Local energies of the spin-(1, ½) XXZ bond-alternating chain with rhombic anisotropy

Each cell n ∈ ℤ has spins aₙ and bₙ of lengths 1 and ½ (ħ = 1), and

H = Σₙ [aˣₙbˣₙ + aʸₙbʸₙ + 0.5 (aᶻₙbᶻₙ + bˣₙaˣₙ₊₁ + bʸₙaʸₙ₊₁) + 0.25 bᶻₙaᶻₙ₊₁ − 0.1 [(aˣₙ)² − (aʸₙ)²]].

Bound the ground-state energy per cell, e, by Barta's inequality with Jastrow functions.

Bounds are rounded outwards (lower ones down, upper ones and ⟨H⟩ up), but a fraction's decimal after ≈ is rounded to the nearest. Gaps come from the printed bounds.

Turning every aₙ by π about z leaves no positive off-diagonal element. The ground state is then nonnegative, so for any ψ > 0, e is an average of the local energy Hψ/ψ per cell over configurations, and at least its minimum. For spins of length s and z component m, put ψ = φ Π √binomial(2s, s + m). A step from m to m ± 1 then contributes s ∓ m in place of a square root. A pattern lists the sites in the order a₁, b₁, a₂, … and repeats. In patterns, +, 0 and − are m = 1, 0 and −1.

For φ = 1 the local energy is 0.275 on +↑, −1.975 on +↓, −0.75 on 0↑, −0.85 on +↑+↓, −1.3625 on +↓0↓ and −1.225 on +↓−↑, and a search of all patterns finds nothing lower than −1.975.

For φ = Πₙ u^((aᶻₙ)²), lowering aᶻₙ and raising bᶻₙ multiplies φ by u^(−2aᶻₙ + 1); lowering bᶻₙ and raising aᶻₙ₊₁, by u^(2aᶻₙ₊₁ + 1); lowering aᶻₙ twice, by 1 (with the values before the move).

pattern | local energy | at u = 7/4
+↑ | 0.275 | 0.2750
+↓ | −0.475 − 1.5u⁻¹ | −1.3321
0↑ | −0.75u | −1.3125
+↑+↓ | −0.1 − 0.75u⁻¹ | −0.5286
+↓0↓ | −0.2375 − 0.75u⁻¹ − 0.375u | −1.3223

Each piece of the local energy depends on at most two consecutive spins, so a configuration is a path through overlapping words, and the lowest is a cycle. The table shows a few, including the lowest from a search of them all, the pattern +↓, so e ≥ −373/280 ≈ −1.3321.

For φ = Πₙ u^((aᶻₙ)²) v^(2 aᶻₙbᶻₙ) w^(2 bᶻₙaᶻₙ₊₁) t^(2 bᶻₙbᶻₙ₊₁), lowering aᶻₙ and raising bᶻₙ multiplies φ by u^(−2aᶻₙ + 1) v^(2aᶻₙ − 1) w^(−2bᶻₙ₋₁ + 2aᶻₙ₊₁) t^(2bᶻₙ₋₁ + 2bᶻₙ₊₁); lowering bᶻₙ and raising aᶻₙ₊₁, by u^(2aᶻₙ₊₁ + 1) v^(−2aᶻₙ + 2bᶻₙ₊₁) w^(−2aᶻₙ₊₁ − 1) t^(−2bᶻₙ₋₁ − 2bᶻₙ₊₁); lowering aᶻₙ twice, by v^(−4bᶻₙ) w^(−4bᶻₙ₋₁).

pattern | local energy | at u = 16/15, v = 7/10, w = 13/15, t = 10/11
+↑ | 0.375 − 0.1v⁻²w⁻² | 0.1033
+↓ | −0.375 − u⁻¹vw³t⁻² − 0.5u⁻¹v³wt⁻² − 0.1v²w² | −1.09732
0↑ | −0.5uv⁻¹wt⁻² − 0.25uvw⁻¹t⁻² | −1.0596
+↑+↓ | −0.75u⁻¹vwt² − 0.05(v⁻²w² + v²w⁻²) | −0.4618
+↑−↓ | 0.125 − 0.5u⁻¹v⁻³wt² − 0.1v⁻²w² | −1.0071
+↓−↑ | −0.125 − u⁻¹vw⁻³t² − 0.1v²w⁻² | −1.0234
0↑0↓ | −0.75uv⁻¹w⁻¹t² | −1.0898
0↑0↑0↓0↓ | −0.375uv⁻¹w⁻¹ − 0.25uv⁻¹w − 0.125uvw⁻¹ | −1.0972

With words of five spins, the search finds no cycle below the pattern +↓, so e ≥ −1.0974.

A matrix-product state of bond dimension 32 gives e ≤ −1.0243. Each row below optimizes one factor for every product of z components of its type and of even degree. Distances count places in the order above. The factors printed above were simplified, so a row of the same type can do better. A gap is the distance to −1.0243 as a fraction of |e| ≈ 1.0243.

products | factors | e ≥ | gap | some lowest patterns | ⟨H⟩ in ψ | time
one site | 1 | −1.325 | 29% | 0↑, −↑ | −0.718 | 0.01 s
pairs, distance ≤ 1 | 3 | −1.143 | 12% | −↑, +↑−↓, +↓−↑ | −0.979 | 0.01 s
pairs, distance ≤ 2 | 5 | −1.079 | 5.3% | +↓, −↑, +↑−↓ | −0.990 | 0.02 s
pairs, distance ≤ 3 | 7 | −1.070 | 4.5% | +↓, −↑, +↓−↑ | −1.004 | 0.04 s
pairs, distance ≤ 4 | 9 | −1.061 | 3.6% | +↓, −↑, +↓+↓−↑ | −1.006 | 0.2 s
degree ≤ 4, distance ≤ 2 | 9 | −1.068 | 4.3% | +↑−↓, +↓−↑, 0↑0↓ | −1.008 | 0.06 s
degree ≤ 4, distance ≤ 3 | 19 | −1.049 | 2.4% | +↓0↑0↓, +↑+↑−↓−↓, +↓0↑−↑0↓ | −1.0172 | 0.3 s

So local energies and that state give −1.049 ≤ e ≤ −1.0243. The lower bound comes from the optimized factors of the row “degree ≤ 4, distance ≤ 3”, by a separate certificate that is not printed. For comparison, locally translation-invariant density matrices on six spins give e ≥ −1.0277 (0.4 s), a gap of 0.0034, which is 7.3 times narrower than the 0.0247 of local energies. Altogether, with those density matrices, −1.0277 ≤ e ≤ −1.0243.